12 repelling beads joined by 15 springs into two beads bridged by strands of 1, 3, 3, 3 and 5 springs

Classical beads a to l move in three dimensions. Each of the springs ab, ad, bc, bf, bh, bl, cd, ce, cg, ci, ef, gh, ij, jk, kl has the energy r²/2, and each of the 66 pairs of beads adds 1/r, r being their distance. Springs can cross. Enclose the lowest energy E₀.

Bounds are rounded outwards (lower ones down, upper ones up), the best c down, and energies in other dimensions up. Unless stated otherwise, gaps come from the printed bounds.

For any w > 0, 1/r ≥ m(w) − wr²/2 with m = (3/2)w^(1/3), and equality at w = 1/r³. Giving each pair a weight w leaves Σ m(w) plus a quadratic form in the positions, with the matrix Ω = L − L(w), where L is the springs' graph Laplacian and L(w) that of the weights. So Ω ⪰ 0 proves E₀ ≥ Σ m(w).

Equal weights. The degrees are 2, 5, 5, 2, 2, 2, 2, 2, 2, 2, 2, 2, and det(λ − L) = λ(λ − 1)²(λ − 3)²(λ³ − 8λ² + 16λ − 6)(λ⁴ − 14λ³ + 64λ² − 114λ + 66). Its lowest nonzero root, 0.48586, must cover the eigenvalue 12w of L(w), so w = 0.04048 (rounded down) and E₀ ≥ 33.99.

Paths. There are 15, 24, 21, 6 pairs at graph distances D = 1, 2, 3, 4. Try w = c/D³. By Cauchy–Schwarz a pair's r² is at most D times the sum of r² along a shortest path, so it loads each spring there by c/D², shared equally among such paths. The loads, divided by c, are
bl ci: 1 + 5/4 + (15/2)/9 + 3/16 = 3.2708
bc: 1 + 5/4 + (13/2)/9 + 2/16 = 3.0972
ab bf bh cd ce cg: 1 + 4/4 + 4/9 + 1/16 = 2.5069
ij kl: 1 + 2/4 + (9/2)/9 + 3/16 = 2.1875
jk: 1 + 2/4 + (3/2)/9 + 2/16 = 1.7917
ad ef gh: 1 + 1/4 + (7/3)/9 + (2/3)/16 = 1.5509
Loads up to 1 keep Ω ⪰ 0, so c ≈ 0.3057. The unrounded c gives m ≈ 1.0105, 0.5053, 0.3368, 0.2526 and E₀ ≥ 35.87. Testing Ω directly allows c = 0.4453, for 40.66.

Free weights. E is convex in the Gram matrix of the beads, so its minimum in 11 dimensions is easy to find, and its unrounded distances give the best w, here rounded down.
pairs | D | r | w | m | r in 3D
ab bf bh cd ce cg | 1 | 1.461 | 0.32 | 1.0260 | 1.45–1.49
ad ef gh | 1 | 1.166 | 0.63 | 1.2859 | 1.17–1.18
bc | 1 | 1.390 | 0.372 | 1.0788 | 1.40
bl ci | 1 | 1.691 | 0.206 | 0.8859 | 1.71
ij kl | 1 | 1.346 | 0.409 | 1.1134 | 1.35
jk | 1 | 1.254 | 0.506 | 1.1953 | 1.26
ac bd be bg cf ch | 2 | 1.938 | 0.137 | 0.7733 | 1.93–1.97
af ah de dg eg fh | 2 | 2.308 | 0.0813 | 0.6498 | 1.97–2.87
al di ei fl gi hl | 2 | 2.647 | 0.0539 | 0.5666 | 2.36–3.17
bi cl | 2 | 2.490 | 0.0647 | 0.6022 | 2.51
bk cj | 2 | 2.830 | 0.0441 | 0.5300 | 2.85
ik jl | 2 | 2.198 | 0.0942 | 0.6825 | 2.21
ae ag df dh eh fg | 3 | 2.586 | 0.0578 | 0.5800 | 2.30–3.10
ai dl el fi gl hi | 3 | 3.132 | 0.0325 | 0.4787 | 2.90–3.60
ak dj ej fk gj hk | 3 | 3.669 | 0.0202 | 0.4085 | 3.31–4.33
bj ck | 3 | 3.123 | 0.0328 | 0.4802 | 3.14
il | 3 | 2.406 | 0.0718 | 0.6234 | 2.43
aj dk ek fj gk hj | 4 | 3.863 | 0.0173 | 0.3879 | 3.52–4.50
Ω has the diagonal 0.511, 2.909, 2.909, 0.511, 0.511, 0.511, 0.511, 0.511, 0.895, 0.801, 0.801, 0.895, and exact elimination finds only the positive pivots 0.511, 2.00, 2.77, 0.02, 0.328, 0.007, 0.296, 0.005, 0.181, 0.01, 0.01. So E₀ ≥ 44.56. Weights of 14 digits (0.02 s) give 44.59, and with the best of 150 descents in 3D,
44.59 ≤ E₀ ≤ 44.98.

Relative to the upper bound, the gap is 24% with equal weights, 20% with paths, 9.6% with the best c and 0.87% with free weights. The relaxed optimum spans 4 dimensions (numerically), with Σx² = 20.9, 6.69, 5.33, 5.33 along its principal axes. The trial has Σx² = 23.5, 8.26, 6.80. Of the gap, from unrounded values, 0.1% is the quadratic form Ω, and the tangents lose 99.9%, led by the rows of af (34.1%), ae (19.2%) and al (18.4%). The best energies found in 1D (60.34) and in 2D (46.97) obey the same bound.